30 + 12 unequal charges on the sphere S² with the inverse-cube repulsion 1/r³

42 classical particles lie on the unit sphere in ℝ³: 30 of kind A with charge q = 1 and 12 of kind B with charge q = 3. A pair at chord distance r has the energy qq′ times 1/r³. Enclose the lowest total energy E₀.

Bounds are rounded outwards (lower ones down, upper ones up). Unless stated otherwise, gaps come from the printed bounds.

With t = x·y = 1 − r²/2, two unit charges have f(t) = 1/(2 − 2t)^(3/2). The zonal polynomials of S² are P₁ = t, P₂ = (3t² − 1)/2, P₃ = (5t³ − 3t)/2, P₄ = (35t⁴ − 30t² + 3)/8, … By the addition theorem, Σ_ij z_i z_j P_k(t_ij) ≥ 0 for any weights z.

First take z = q. Then any h = Σ c_k P_k ≤ f with c₁, c₂, … ≥ 0 gives E₀ ≥ [4356c₀ − 138h(1)]/2, as Σq = 66 and Σq² = 138. That is the Delsarte–Yudin problem for M = 726/23 ≈ 31.565 equal particles. If their low multipoles vanished, a particle's partners would have Σ t^j = M⟨t^j⟩ − 1, with the uniform average ⟨t^j⟩, that is −1, 9.5217, −1, 5.313, −1, 3.5093, … The best h of degree m touches f at the nodes t of their Gauss or Radau rule, with weights w, and proves 69 Σ w f. The table skips some m, and uses the unrounded t and w.
m | t (w) | f(t) | lower bound
1 | −0.033 (30.57) | 0.3369 | 710
2 | −1 (7.62), 0.288 (22.95) | 0.1250, 0.5888 | 998
3 | −0.593 (15.18), 0.521 (15.38) | 0.1758, 1.066 | 1315
4 | −1 (3.36), −0.320 (15.51), 0.626 (11.69) | 0.1250, 0.2332, 1.544 | 1524
5 | −0.786 (8.34), −0.048 (13.39), 0.701 (8.84) | 0.1482, 0.3294, 2.164 | 1708
9 | −0.947 (2.26), −0.688 (5.91), −0.224 (8.38), 0.320 (8.34), 0.777 (5.68) | 0.1302, 0.1612, 0.2611, 0.6308, 3.350 | 1912

A single h touches f at the same t for all pairs, whatever their charges. Instead give pairs of the kinds a and b their own h_ab = c_ab + Σ G_k[a, b] P_k ≤ f. If the matrices G_k are positive semidefinite, each multipole term T_k = ½ Σ_ij q_i q_j G_k[a_i, a_j] P_k(t_ij) is nonnegative, and E is a constant plus Σ_pairs qq′(f − h_ab) + Σ T_k. A certificate of degree 4, checked in interval arithmetic, is
h_AA = 0.906 + 1.98 P₁ + 1.94 P₂ + 1.51 P₃ + 0.76 P₄
h_AB = 0.883 + 1.76 P₁ + 1.63 P₂ + 1.14 P₃ + 0.5 P₄
h_BB = 0.843 + 1.57 P₁ + 1.37 P₂ + 0.87 P₃ + 0.33 P₄
The G_k pass an exact positivity test, with determinants 0.011, 0.00090, 0.014, 0.00080. The constant is qq′c_ab for each pair, less ½q² Σ_k G_k[a, a] for each particle:
E₀ ≥ 435 × 0.906 + 1080 × 0.883 + 594 × 0.843 − 15 × 6.19 − 54 × 4.14 = 1532.082.

Semidefinite programs give the best certificates. The middle columns are the dual optimum's nearest shell with at least 0.05 partners, as t (partners), and are uncertified.
degree | A around A | A around B | B around B | lower bound | seconds
1 | 0.0003 (29) | −0.03 (30) | −0.061 (11) | 711 | 0.09
2 | 0.332 (21.02) | 0.292 (23.23) | 0.248 (8.01) | 1000 | 0.1
4 | 0.681 (12.45) | 0.629 (10) | 0.57 (4.93) | 1541 | 0.2
7 | 0.836 (5.91) | 0.772 (5.31) | 0.689 (2.99) | 1972 | 0.3
11 | 0.87 (2.81) | 0.804 (6.53) | 0.698 (0.87) | 2076.0 | 0.6
18 | 0.868 (2.65) | 0.809 (6.51) | 0.717 (0.42) | 2083.1 | 1.0
24 | 0.868 (2.64) | 0.809 (6.49) | 0.714 (0.42) | 2083.4 | 1.3

The best of 800 numerical descents (point group C1) has its nearest pairs in these ranges (up to four in a row).
pairs | t (partners) | energy of all such pairs
A around A | 0.89 to −0.6 (23.8), −0.67 to −0.99 (5.2) | 547.4
A around B | 0.83 to 0.74 (5.42), 0.64 (0.08), 0.56 to 0.33 (4.75), 0.26 to −0.08 (6.17) | 1182.4
B around B | 0.72 to 0.65 (1.5), 0.43 to 0.32 (2.67), 0.19 (0.17), 0.06 to −0.16 (2.33) | 366.6
So 2083.4 ≤ E₀ ≤ 2096.4. Relative to the upper bound, the gap is 8.8% with a single h of degree 9, and with matrices 66% at degree 1, 52% at 2, 26% at 4, 5.9% at 7, 0.97% at 11, 0.63% at 18 and 0.62% at 24.

From unrounded values, the last gap comes from f − h on AA pairs (20%), f − h on AB pairs (14%), T₁ (6%), T₄ (6%) and other terms, each no larger (54% in all). In the degree-24 certificate, the top eigenvectors of G₁, G₂, …, times the charges, weight a B 2.28, 2.11, 1.92, 1.7, 1.46, 1.19, 0.89, 0.55 times as much as an A, against the charge ratio 3.